Delsarte–Yudin bounds for 114 particles on the sphere S⁷ with the Gaussian core exp(−1.5r²)

N = 114 classical particles lie on the unit sphere in ℝ⁸, and r is the chord between two. The energy E sums exp(−1.5r²) over all 6441 pairs, and E₀ is its minimum.

Bounds are rounded outwards (lower ones down, upper ones up). Gaps come from the printed bounds, and shares of the gap are rounded so that they add up.

With t = x·y = 1 − r²/2, a pair has f(t) = exp(3t − 3). The zonal polynomials of S⁷ are P₁ = t, P₂ = (8t² − 1)/7, P₃ = (10t³ − 3t)/7, P₄ = (40t⁴ − 20t² + 1)/21, P₅ = (56t⁵ − 40t³ + 5t)/21, P₆ = (896t⁶ − 840t⁴ + 180t² − 5)/231, … By the addition theorem, each structure factor S_k = 1 + (1/57) Σ_pairs P_k(t) is a sum of squares. For h = Σ c_k P_k,
E = 6498 c₀ − 57 h(1) + Σ_pairs (f − h) + 57 Σ_(k≥1) c_k S_k,
so E₀ ≥ 6498 c₀ − 57 h(1) if h ≤ f and c₁, c₂, … ≥ 0.

Where should h touch f? The uniform moments are ⟨t^j⟩ = 0, 1/8, 0, 3/80, 0, 1/64, … If S₁ to S_m vanished, a particle's 113 partners would have Σ t^j = 114⟨t^j⟩ − 1 = −1, 53/4, −1, 131/40, −1, 25/32, … up to j = m. Rule m, the Gauss or Radau quadrature for these sums, puts w partners at each root t of a polynomial. As f's derivatives are nonnegative, its Hermite interpolant there is an h ≤ f. Each has c_k ≥ 0, and proves E₀ ≥ 57 Σ w f. The last column is the rule's own 1 + Σ w P_(m+1)(t), which no real configuration can make negative. All entries are calculated from the unrounded t and w.
m | polynomial | t (w) | f(t) | lower bound | S_(m+1)
1 | 113t + 1 | −0.009 (113) | 0.04848 | 312 | −15
2 | (t + 1)(64t − 7) | −1 (12.04), 0.109 (100.96) | 0.002479, 0.06912 | 399.4 | −16
3 | 60t² + 4t − 7 | −0.377 (52.47), 0.310 (60.53) | 0.01609, 0.1261 | 483.3 | −3.2
4 | (t + 1)(70t² − 6t − 7) | −1 (2.07), −0.276 (61.25), 0.362 (49.69) | 0.002479, 0.02174, 0.1475 | 493.85 | −2.3
5 | 50t³ + 20t² − 11t − 2 | −0.645 (12.67), −0.155 (59.38), 2/5 (40.95) | 0.007192, 0.03127, 0.1653 | 496.843 | 1.2
At m = 6 the rule needs w = −9.5 at t = −1. Rule 5 has S₇ = 2.8, S₈ = 0.86, S₉ = −0.24, S₁₀ = 1.2, S₁₁ = 1.4.

For an explicit h of degree 5, round the nodes to −0.6, −0.6, −0.2, −0.2, 0.4, 0.4 (doubled where h is tangent). Calculated unrounded and shown to 7 decimals, f's divided differences are
order 0: 0.0082297, 0.0082297, 0.0273237, 0.0273237, 0.1652989, 0.1652989
order 1: 0.0246892, 0.0477349, 0.0819712, 0.2299586, 0.4958967
order 2: 0.0576142, 0.0855906, 0.2466457, 0.4432301
order 3: 0.0699408, 0.1610552, 0.3276406
order 4: 0.0911143, 0.1665854
order 5: 0.0754711
h = 0.0082297 + 0.0246892(t + 0.6) + 0.0576142(t + 0.6)² + 0.0699408(t + 0.6)²(t + 0.2) + 0.0911143(t + 0.6)²(t + 0.2)² + 0.0754711(t + 0.6)²(t + 0.2)²(t − 0.4)
= 0.0496975 + 0.1485754t + 0.2236366t² + 0.2338368t³ + 0.1816796t⁴ + 0.0754711t⁵
= 0.0844651 + 0.2281603 P₁ + 0.2751669 P₂ + 0.2014213 P₃ + 0.0953818 P₄ + 0.0283017 P₅.
Here f − h = (t + 0.6)²(t + 0.2)²(t − 0.4)² f⁽⁶⁾(ξ)/720 ≥ 0, h(1) = 0.9128971 and E₀ ≥ 496.81.

Rule 5 violates S₉ ≥ 0. Linear programs go further, with h ≤ f proved in interval arithmetic.
degree | k > 5 held at S_k ≈ 0 | nearest shells t (w) with w ≥ 0.01, uncertified | lower bound | next S_k ≤ −0.002 (k ≤ 20) | seconds
9 | 9 | −0.358 (10.51), −0.128 (52.17), 0.402 (40.25) | 496.892 | – | 0.04

The best of 317 numerical descents has, numerically, 51 kinds of site, with t from −0.931 to 0.606. Its verified energy gives 496.892 ≤ E₀ ≤ 497.328. Random positions average 547.15, so the correlation energy (the amount that the upper bound saves) is 49.82. Relative to the correlation energy, the gap is 372% at degree 1, 197% at 2, 28% at 3, 7.0% at 4, 0.97% at 5 and 0.88% at 9.

Of the remaining gap of 0.436, Σ (f − h) supplies 44.3% (all shares are uncertified, and from unrounded values). Here the trial's pairs are assigned to the relaxed optimum's nearest shell in t:
r | partners, relaxed | partners, trial | share of gap
1.093 | 40.3 | 42.74 | 32.1%
1.502 | 52.2 | 42.23 | 3.3%
1.648 | 10.5 | 20.56 | 0.3%
1.828 | 10.1 | 7.47 | 8.6%
The S_k supply 55.7%. Forbidding P_k at degree 9 adds the last column to the relative gap. A 0 means zero within the solvers' tolerance.
k | c_k | relaxed S_k | trial S_k | share of gap | loss
1 | 0.228 | 0 | 6.2×10⁻⁸ | under 0.1% | 830%
2 | 0.276 | 0 | 3.0×10⁻⁵ | 0.1% | 345%
3 | 0.202 | 0 | 0.00040 | 1.1% | 167%
4 | 0.0968 | 0 | 0.0061 | 7.7% | 26%
5 | 0.0294 | 0 | 0.045 | 17.3% | 5.2%
6 | 0 | 1.3 | 1.7 | 0% | 0
7 | 0 | 2.6 | 1.9 | 0% | 0
8 | 0 | 0.85 | 0.65 | 0% | 0
9 | 0.00366 | 0 | 0.62 | 29.5% | 0.098%

No slack term can exceed the gap, so a ground state has S₁ ≤ 0.436/(57c₁) ≤ 0.034, or |Σx| ≤ 2.0.